Lower bounds from spin-reflection positivity for a 12-site piece of the square lattice in the Hubbard model

The sites, with one orbital each, lie on a square grid:

 1   2       3   4
 5   6   7   8   9
    10  11
    12

The 14 nearest-neighbour bonds are 1–2, 3–4, 5–6–7–8–9, 10–11, 1–5, 2–6, 3–8, 4–9, 6–10, 7–11 and 10–12. The Hamiltonian is H = −t Σ hᵢⱼ + U Σ nᵢ↑nᵢ↓, where hᵢⱼ = Σσ (c†ᵢσ cⱼσ + h.c.) hops along a bond. Here t = 1 and U = 6, so energies are in units of t.

E(M) is the lowest energy of this finite lattice model with 12 electrons and Sᶻ = M, that is, with total spin at least M. We certify these energies and the spin gap.

Bounds are rounded outwards (lower ones down, upper ones up), unless marked ≈. Differences and percentages come from the printed numbers, and errors marked < are rounded up.

Sites 1, 4, 6, 8, 11 and 12 form one sublattice, against six in the other, and we start from half the difference, M = 0. Exchange particles and holes for the down spins, with a sign on one sublattice. A state becomes a 924×924 matrix W, indexed by the occupations a of six up electrons and b of six down holes. H acts as L(W) = TW + WT + D∘W, where T is the spinless hopping, ∘ multiplies entries, and D(a, b) = 36 − 6a·b. The cross term is minus a Gram matrix.

Replacing a Hermitian W by |W| can't raise that term and changes no other, so some lowest state has W₀ ⪰ 0 (Lieb). If W ≻ 0 and L(W) ⪰ eW, then E(0) tr(W₀W) = tr(W₀L(W)) ≥ e tr(W₀W). This matrix form of Barta's bound needs only 924×924 factorizations for 853,776 amplitudes. The one-electron levels are ±2.609, ±2.061, ±1.509, ±0.817 and 0 (four times). W = 1 has L(W) = 2T, so the lowest six give e ≈ 2×(−6.996) = −13.992. The best determinant found gives −4.37069 and a converged Lanczos vector −5.36201. Errors below are measured from the latter, as shares of the correlation energy between the two, 0.99132.

The matrix exp(−βT) is a projected spin-density-wave state, and multiplying its entries by exp(−gD), a Gutzwiller factor, keeps it positive. With tr W² = 1 and δ = 10⁻⁷ added to the diagonal, the largest e and the Rayleigh quotient bracket E(0) (a dash is below −100):

β | g = 0 | g = 0.05 | g = 0.1 | g = 0.2 | g = 0.3
0.15 | [−9.0, −3.4] | [−10.1, −2.7] | [−11.0, −2.1] | [−12.3, −1.2] | [−13.0, −0.7]
0.3 | [−8.7, −4.61] | [−7.4, −4.2] | [−8.7, −3.6] | [−10.8, −2.3] | [−12.1, −1.3]
0.4 | [−23, −4.55] | [−6.8, −4.71] | [−7.6, −4.2] | [−10.0, −2.9] | [−11.6, −1.7]
0.7 | [–, −3.0] | [−23, −4.53] | [−6.8, −4.98] | [−8.4, −4.0] | [−10.5, −2.6]
1.5 | [–, 0.1] | [−49, −2.7] | [−18, −4.42] | [−8.3, −4.75] | [−9.8, −3.4]
3 | [–, 1.3] | [−59, −1.8] | [−27, −3.7] | [−15.2, −4.68] | [−13.8, −3.5]

The best lower bound here, at β = 0.4 and g = 0.05, errs by 145%, and the best upper bound, at β = 0.7 and g = 0.1, by 39%. Lanczos vectors grown from W = 1 needn't be positive, so δ is tuned for their lower bounds.

steps | least eigenvalue of W | δ | E(0) ≥ | error | E(0) ≤ | error
4 | −0.004 | 0.03 | −7.42 | 208% | −4.678 | 69%
8 | −0.008 | 0.03 | −8.11 | 277% | −5.139 | 22%
12 | −0.009 | 0.1 | −10.27 | 495% | −5.288 | 7.5%
16 | −0.004 | 0.03 | −10.04 | 472% | −5.348 | 1.4%
24 | −4×10⁻⁴ | 0.003 | −8.62 | 329% | −5.36157 | 0.044%
32 | −6×10⁻⁵ | 3×10⁻⁴ | −7.16 | 181% | −5.36199 | 0.0020%
48 | 2×10⁻⁶ | 3×10⁻⁶ | −5.51 | 15% | −5.36201 | <0.002%

After 121 Lanczos steps, W's eigenvalues begin 0.372, 0.372, 0.284, 0.284 and 0.178. With δ = 10⁻⁹ it proves −5.36204 ≤ E(0) ≤ −5.36201, in 11 s. Other sectors go the same way.

M | size of W | free electrons | E(M) ≥ | E(M) ≤ | E(M) − E(M − 1)
0 | 924 | −13.992 | −5.3621 | −5.3620 | –
1 | 792 | −13.992 | −5.1708 | −5.1707 | [0.1912, 0.1914]
2 | 495 | −13.992 | −4.8502 | −4.8501 | [0.3205, 0.3207]
3 | 220 | −12.358 | −4.2002 | −4.2001 | [0.6499, 0.6501]
4 | 66 | −9.340 | −3.2202 | −3.2201 | [0.9799, 0.9801]
5 | 12 | −5.218 | −1.8244 | −1.8242 | [1.3957, 1.3960]
6 | 1 | 0.000 | 0.0000 | 0.0000 | [1.8242, 1.8244]

So the ground state is a singlet, and the lowest state of higher spin is 0.1912 to 0.1914 above it, against 0.000 for free electrons.